Density-matrix bounds for triplet GaP as its bond stretches, (6e, 7o)

The bond length is set to r = 1.9, 2.23, 2.7, 3.2, 3.8, 4.5 and 5.6 Å. At each point H is the Coulomb Hamiltonian of 6 electrons in the 7 natural orbitals of a ³B₂ CASSCF/def2-SVP solution, with 20 inner orbitals (11 a₁, 1 a₂, 4 b₁, 4 b₂) kept full. The orbitals are instead those of ³A₂ at 2.7, 3.2, 3.8, 4.5 and 5.6 Å. This finite model is defined by its integrals in double precision, and its lower bounds say nothing about the continuum.

Orbitals at 2.23 Å (C2v labels; main atomic weights):
1 (a₁): σ; Ga 4s 60%, P 3p 32%
2 (b₁): π; P 3p 74%, Ga 4p 25%
3 (a₁): σ; P 3p 40%, Ga 4p 38%
4 (b₂): π; P 3p 84%, Ga 4p 16%
5 (b₁): π*; Ga 4p 72%, P 3p 25%
6 (b₂): π*; Ga 4p 81%, P 3p 16%
7 (a₁): σ*; Ga 4p 45%, P 3p 26%, non-valence 12%

E(r) is H's lowest triplet eigenvalue, in millihartree (mEh) from −2263.572 hartree. The correlation energy will mean its depth below Φ, the high-spin determinant of these orbitals with most weight in that state. How do the lower bounds hold up along this path, and what do they prove about its shape?

Energy bounds are rounded outwards (lower ones down, upper ones up). The gaps and percentages that follow come from the printed numbers, and are rounded up where marked ≤.

⟨H⟩ is linear in the one- and two-electron density matrices (the moments), so its minimum under conditions that every state obeys is a lower bound, here certified in interval arithmetic. The minimizing moments are called the optimum. With annihilators a, occupations n = a†a and their total N, ⟨B†B⟩ ≥ 0 for any linear combination B of monomials aa (D), a†a† (Q) or a†a (G). For aaa (T1) or a†aa (T2), the three-electron terms cancel in ⟨B†B + BB†⟩ ≥ 0. With S_z = S = 1, the sum rules are ⟨X(N↑ − 4)⟩ = ⟨X(N↓ − 2)⟩ = ⟨XS₊⟩ = 0 for X = 1 or a†a.

Full CI gives the trial state Ψ, which is numerically exact, so the gaps below are the lower bounds' own slack.
r | state | natural occupations | weight of Φ | correlation energy | E ≤
1.9 Å | ³B₂ | 1.96 1.95 1.01 0.99 0.05 0.03 0.02 | 0.94 | 50.3 | −13.014
2.23 Å | ³B₂ | 1.93 1.93 1.01 0.99 0.07 0.04 0.03 | 0.91 | 57.7 | −57.259
2.7 Å | ³A₂ | 1.96 1.90 1.00 1.00 0.05 0.05 0.05 | 0.92 | 44.0 | −65.924
3.2 Å | ³A₂ | 1.93 1.84 1.00 1.00 0.15 0.04 0.04 | 0.87 | 53.7 | −46.846
3.8 Å | ³A₂ | 1.93 1.59 1.00 1.00 0.40 0.04 0.04 | 0.70 | 78.0 | −29.429
4.5 Å | ³A₂ | 1.93 1.30 1.00 1.00 0.70 0.04 0.04 | 0.49 | 115 | −22.180
5.6 Å | ³A₂ | 1.93 1.09 1.00 1.00 0.91 0.04 0.04 | 0.37 | 158 | −20.062
At 4.5 Å and 5.6 Å, Φ is a poor reference. It may lie well above the Hartree–Fock determinant, which would make the relative gaps there look smaller.

Lower bounds, with each gap as a share of the correlation energy:
r | DQ | DQG | DQG+T1 | DQG+T1+T2
1.9 Å | −231 (433%) | −19.99 (14%) | −16.02 (6.0%) | −13.226 (0.42%)
2.23 Å | −354 (514%) | −69.07 (20%) | −63.07 (10%) | −57.760 (0.87%)
2.7 Å | −435 (839%) | −71.39 (12%) | −68.35 (5.5%) | −65.970 (0.10%)
3.2 Å | −533 (905%) | −52.01 (9.6%) | −49.23 (4.4%) | −46.881 (0.065%)
3.8 Å | −615 (751%) | −33.57 (5.3%) | −31.375 (2.5%) | −29.444 (0.019%)
4.5 Å | −685 (576%) | −25.75 (3.1%) | −23.903 (1.5%) | −22.183 (0.0026%)
5.6 Å | −765 (471%) | −23.34 (2.1%) | −21.536 (0.93%) | −20.063 (≤ 0.00064%)
mean seconds | 0.3 | 0.6 | 1.2 | 7.0

Next is the DQG optimum, uncertified. An eigenvalue is the least value of a condition's mean square over B with coefficients of norm 1 (– if above −10⁻⁵). At 1.9 Å and 2.23 Å another triplet is so close that the optimum may resemble a mixture of states.
r | DQG gap | largest difference from Ψ's occupations | T1 eigenvalue | T2 eigenvalue | gap closed by T1
1.9 Å | 6.976 | 0.27 | −0.0088 | −0.012 | 57%
2.23 Å | 11.811 | 0.38 | −0.016 | −0.024 | 51%
2.7 Å | 5.466 | 0.025 | −0.0090 | −0.015 | 56%
3.2 Å | 5.164 | 0.032 | −0.010 | −0.019 | 54%
3.8 Å | 4.141 | 0.024 | −0.014 | −0.033 | 53%
4.5 Å | 3.57 | 0.022 | −0.016 | −0.036 | 52%
5.6 Å | 3.278 | 0.021 | −0.016 | −0.036 | 55%

At 2.23 Å, where the DQG gap is largest in mEh, Ψ has the leading weights |2211000⟩ 0.913, |2011200⟩ 0.015, |1121100⟩ 0.012 (digits are occupations of that point's natural orbitals, in order). The DQG optimum violates T2, for example on orbitals 2, 4 [π] and 5, 6 [π*]. Take B₁ = a†₅↑a₄↓a₄↑, B₂ = a†₅↑a₆↑a₄↓ and B₃ = a†₂↑a₄↓a₄↑ (braces are anticommutators).
rounded mean of | Ψ | DQG
{B₁†, B₁} = n₄↑n₄↓(1−n₅↑) + (1−n₄↑)(1−n₄↓)n₅↑ = n₅↑ + n₄↑n₄↓ − n₄↑n₅↑ − n₄↓n₅↑ | 0.007 | 0.251
{B₂†, B₂} = n₄↓(1−n₅↑)n₆↑ + (1−n₄↓)n₅↑(1−n₆↑) | 0.036 | 0.025
{B₃†, B₃} = (1−n₂↑)n₄↑n₄↓ + n₂↑(1−n₄↑)(1−n₄↓) | 0.015 | 0.018
{B₁†, B₂} = −[n₄↓(1−n₅↑) − (1−n₄↓)n₅↑]a†₄↑a₆↑ = −(n₄↓ − n₅↑)a†₄↑a₆↑ | −0.003 | −0.039
{B₁†, B₃} = −[n₄↑n₄↓ − (1−n₄↑)(1−n₄↓)]a†₂↑a₅↑ = (1 − n₄↑ − n₄↓)a†₂↑a₅↑ | 0.003 | −0.032
{B₂†, B₃} = −[n₄↓ + (1−n₄↓)]a†₂↑a†₆↑a₅↑a₄↑ = −a†₂↑a†₆↑a₅↑a₄↑ | −0.019 | −0.022
For B = B₁ + 3B₂ + 3B₃, the last column gives ⟨B†B + BB†⟩ = 0.251 + 9×0.025 + 9×0.018 − 6×0.039 − 6×0.032 − 18×0.022 = −0.184, against 0.124 in Ψ. Alone, this 3×3 block gives E ≥ −68.95, closing 1.0% of the gap.

That optimum also violates T1, for example on orbitals 4 [π] and 6 [π*]. For B = a₆↑a₄↓a₄↑, {B†, B} = n₄↑n₄↓n₆↑ + (1−n₄↑)(1−n₄↓)(1−n₆↑) = 1 − n₄↑ − n₄↓ − n₆↑ + n₄↑n₄↓ + n₄↑n₆↑ + n₄↓n₆↑ has the mean 0.004 in Ψ, but −0.009 in that optimum. Alone, this inequality gives E ≥ −68.96, closing 0.9% of the gap.

At 5.6 Å, Ψ has the leading weights |2211000⟩ 0.367, |2111100⟩ 0.315, |2011200⟩ 0.282. The DQG optimum violates T2, for example on orbitals 1 [Ga 4sσ] and 2 [σ]. For B = a†₁↓a₂↓a₁↑, {B†, B} = n₁↑(1−n₁↓)n₂↓ + (1−n₁↑)n₁↓(1−n₂↓) = n₁↓ − n₁↑n₁↓ + n₁↑n₂↓ − n₁↓n₂↓ has the rounded mean 0.000 in Ψ, but −0.007 in that optimum. Alone, this inequality, the better of two tried, gives E ≥ −23.28, closing 1.8% of the gap.

One point's lower bound and another's upper bound enclose E(5.6 Å) − E(2.7 Å), which the trial energies put at 45.862.
conditions | at least | at most | width over that
DQG | −23.34 − (−65.924) = 42.584 | −20.062 − (−71.39) = 51.328 | 19%
DQG+T1 | −21.536 − (−65.924) = 44.388 | −20.062 − (−68.35) = 48.288 | 8.5%
DQG+T1+T2 | −20.063 − (−65.924) = 45.861 | −20.062 − (−65.970) = 45.908 | 0.10%
DQG+T1 proves that 2.7 Å is the lowest of these points in this orbital space, whereas DQG cannot rule out 2.23 Å. That order need not hold for the real molecule.